An exotic atom with one τ⁻, one p̄ and one μ⁻ around a charge 4

One τ⁻, one p̄ and one μ⁻, with masses rounded to 17, 9 and 1, move in the continuum around a fixed point charge, with Coulomb forces alone: H = Σ (pᵢ²/(2mᵢ) − 4/rᵢ) + Σ 1/rᵢⱼ. Bound the lowest energy E.

Final and intermediate bounds are rounded outwards (lower ones down, upper ones up). Gaps come from the printed bounds.

1. No repulsion. The 1s orbitals have exponents 68, 36 and 4 and energies −136, −72 and −8, so E ≥ −136 − 72 − 8 = −216.

2. Pair projections. By Cauchy–Schwarz, 1/rᵢⱼ is at least 1/⟨rᵢⱼ⟩ times the projector on both being in 1s. For 1s exponents a and b, ⟨r⟩ = 3/(2a) + 3/(2b) − (3a² + 7ab + 3b²)/(2(a + b)³). With lengths in units of 1/4:
τ⁻p̄: ⟨r⟩ = 3/34 + 3/18 − (3·17² + 7·17·9 + 3·9²)/(2·26³) ≤ 0.1929, and 4/0.1929 ≥ 20.736
τ⁻μ⁻: ⟨r⟩ = 3/34 + 3/2 − (3·17² + 7·17 + 3·1²)/(2·18³) ≤ 1.504, and 4/1.504 ≥ 2.659
p̄μ⁻: ⟨r⟩ = 3/18 + 3/2 − (3·9² + 7·9 + 3·1²)/(2·10³) ≤ 1.513, and 4/1.513 ≥ 2.643
Leaving 1s costs at least 102 for τ⁻, 54 for p̄ and 6 for μ⁻. The projectors commute, so it's enough to list the extra energy by how many of each species stay in 1s:
(1, 1, 1): 20.736 + 2.659 + 2.643 = 26.038
(1, 1, 0): 6 + 20.736 = 26.736
(1, 0, 1): 54 + 2.659 = 56.659
(0, 1, 1): 102 + 2.643 = 104.643
In all other cases the excitations alone cost more than the first row. The least is at (1, 1, 1), so E ≥ −216 + 26.038 ≥ −189.97.

3. A trial state. The orbital e^(−ar) has ⟨p²⟩ = a² and ⟨1/r⟩ = a, and repels e^(−br) by ab(a² + 3ab + b²)/(a + b)³. Use e^(−66r) for τ⁻, e^(−30r) for p̄ and e^(−2r) for μ⁻.
τ⁻: 66²/34 − 4·66 ≤ −135.88
p̄: 30²/18 − 4·30 = −70
μ⁻: 2²/2 − 4·2 = −6
τ⁻p̄: ⟨1/r⟩ = 66·30·(66² + 3·66·30 + 30²)/96³ ≤ 25.057
τ⁻μ⁻: ⟨1/r⟩ = 66·2·(66² + 3·66·2 + 2²)/68³ ≤ 1.997
p̄μ⁻: ⟨1/r⟩ = 30·2·(30² + 3·30·2 + 2²)/32³ ≤ 1.985
E ≤ −135.88 − 70 − 6 + 25.057 + 1.997 + 1.985 ≤ −182.84.

Result: −189.97 ≤ E ≤ −182.84. The gap is 21.5% of the trial energy's rise above step 1, 33.16. The trial orbitals correspond to charges of about 3.88 for τ⁻, 3.33 for p̄ and 2.00 for μ⁻.

Second case. One τ⁻, one p̄ and one μ⁻, with masses rounded to 17, 9 and 1, move in the continuum around a fixed point charge, with Coulomb forces alone: H = Σ (pᵢ²/(2mᵢ) − 8/rᵢ) + Σ 1/rᵢⱼ.

1. No repulsion. The 1s orbitals have exponents 136, 72 and 8 and energies −544, −288 and −32, so E ≥ −544 − 288 − 32 = −864.

2. Pair projections. With lengths in units of 1/8:
τ⁻p̄: ⟨r⟩ = 3/34 + 3/18 − (3·17² + 7·17·9 + 3·9²)/(2·26³) ≤ 0.1929, and 8/0.1929 ≥ 41.472
τ⁻μ⁻: ⟨r⟩ = 3/34 + 3/2 − (3·17² + 7·17 + 3·1²)/(2·18³) ≤ 1.504, and 8/1.504 ≥ 5.319
p̄μ⁻: ⟨r⟩ = 3/18 + 3/2 − (3·9² + 7·9 + 3·1²)/(2·10³) ≤ 1.513, and 8/1.513 ≥ 5.287
Leaving 1s costs at least 408 for τ⁻, 216 for p̄ and 24 for μ⁻.
(1, 1, 1): 41.472 + 5.319 + 5.287 = 52.078
(1, 1, 0): 24 + 41.472 = 65.472
(1, 0, 1): 216 + 5.319 = 221.319
(0, 1, 1): 408 + 5.287 = 413.287
In all other cases the excitations alone cost more than the first row. The least is at (1, 1, 1), so E ≥ −864 + 52.078 ≥ −811.93.

3. A trial state. Use e^(−134r) for τ⁻, e^(−67r) for p̄ and e^(−6r) for μ⁻.
τ⁻: 134²/34 − 8·134 ≤ −543.88
p̄: 67²/18 − 8·67 ≤ −286.61
μ⁻: 6²/2 − 8·6 = −30
τ⁻p̄: ⟨1/r⟩ = 134·67·(134² + 3·134·67 + 67²)/201³ ≤ 54.593
τ⁻μ⁻: ⟨1/r⟩ = 134·6·(134² + 3·134·6 + 6²)/140³ ≤ 5.979
p̄μ⁻: ⟨1/r⟩ = 67·6·(67² + 3·67·6 + 6²)/73³ ≤ 5.923
E ≤ −543.88 − 286.61 − 30 + 54.593 + 5.979 + 5.923 ≤ −793.99.

Result: −811.93 ≤ E ≤ −793.99. The gap is 25.6% of the trial energy's rise above step 1, 70.01. The trial orbitals correspond to charges of about 7.88 for τ⁻, 7.44 for p̄ and 6.00 for μ⁻.

Third case. One τ⁻, one p̄ and one μ⁻, with masses rounded to 17, 9 and 1, move in the continuum around a fixed point charge, with Coulomb forces alone: H = Σ (pᵢ²/(2mᵢ) − 10/rᵢ) + Σ 1/rᵢⱼ.

1. No repulsion. The 1s orbitals have exponents 170, 90 and 10 and energies −850, −450 and −50, so E ≥ −850 − 450 − 50 = −1350.

2. Pair projections. With lengths in units of 1/10:
τ⁻p̄: ⟨r⟩ = 3/34 + 3/18 − (3·17² + 7·17·9 + 3·9²)/(2·26³) ≤ 0.1929, and 10/0.1929 ≥ 51.84
τ⁻μ⁻: ⟨r⟩ = 3/34 + 3/2 − (3·17² + 7·17 + 3·1²)/(2·18³) ≤ 1.504, and 10/1.504 ≥ 6.64
p̄μ⁻: ⟨r⟩ = 3/18 + 3/2 − (3·9² + 7·9 + 3·1²)/(2·10³) ≤ 1.513, and 10/1.513 ≥ 6.60
Leaving 1s costs at least 637.5 for τ⁻, 337.5 for p̄ and 37.5 for μ⁻.
(1, 1, 1): 51.84 + 6.64 + 6.60 = 65.08
(1, 1, 0): 37.5 + 51.84 = 89.34
(1, 0, 1): 337.5 + 6.64 = 344.14
(0, 1, 1): 637.5 + 6.60 = 644.1
In all other cases the excitations alone cost more than the first row. The least is at (1, 1, 1), so E ≥ −1350 + 65.08 ≥ −1285.0.

3. A trial state. Use e^(−168r) for τ⁻, e^(−85r) for p̄ and e^(−8r) for μ⁻.
τ⁻: 168²/34 − 10·168 ≤ −849.8
p̄: 85²/18 − 10·85 ≤ −448.6
μ⁻: 8²/2 − 10·8 = −48
τ⁻p̄: ⟨1/r⟩ = 168·85·(168² + 3·168·85 + 85²)/253³ ≤ 69.04
τ⁻μ⁻: ⟨1/r⟩ = 168·8·(168² + 3·168·8 + 8²)/176³ ≤ 7.97
p̄μ⁻: ⟨1/r⟩ = 85·8·(85² + 3·85·8 + 8²)/93³ ≤ 7.89
E ≤ −849.8 − 448.6 − 48 + 69.04 + 7.97 + 7.89 = −1261.5.

Result: −1285.0 ≤ E ≤ −1261.5. The gap is 26.6% of the trial energy's rise above step 1, 88.5. The trial orbitals correspond to charges of about 9.88 for τ⁻, 9.44 for p̄ and 8.00 for μ⁻.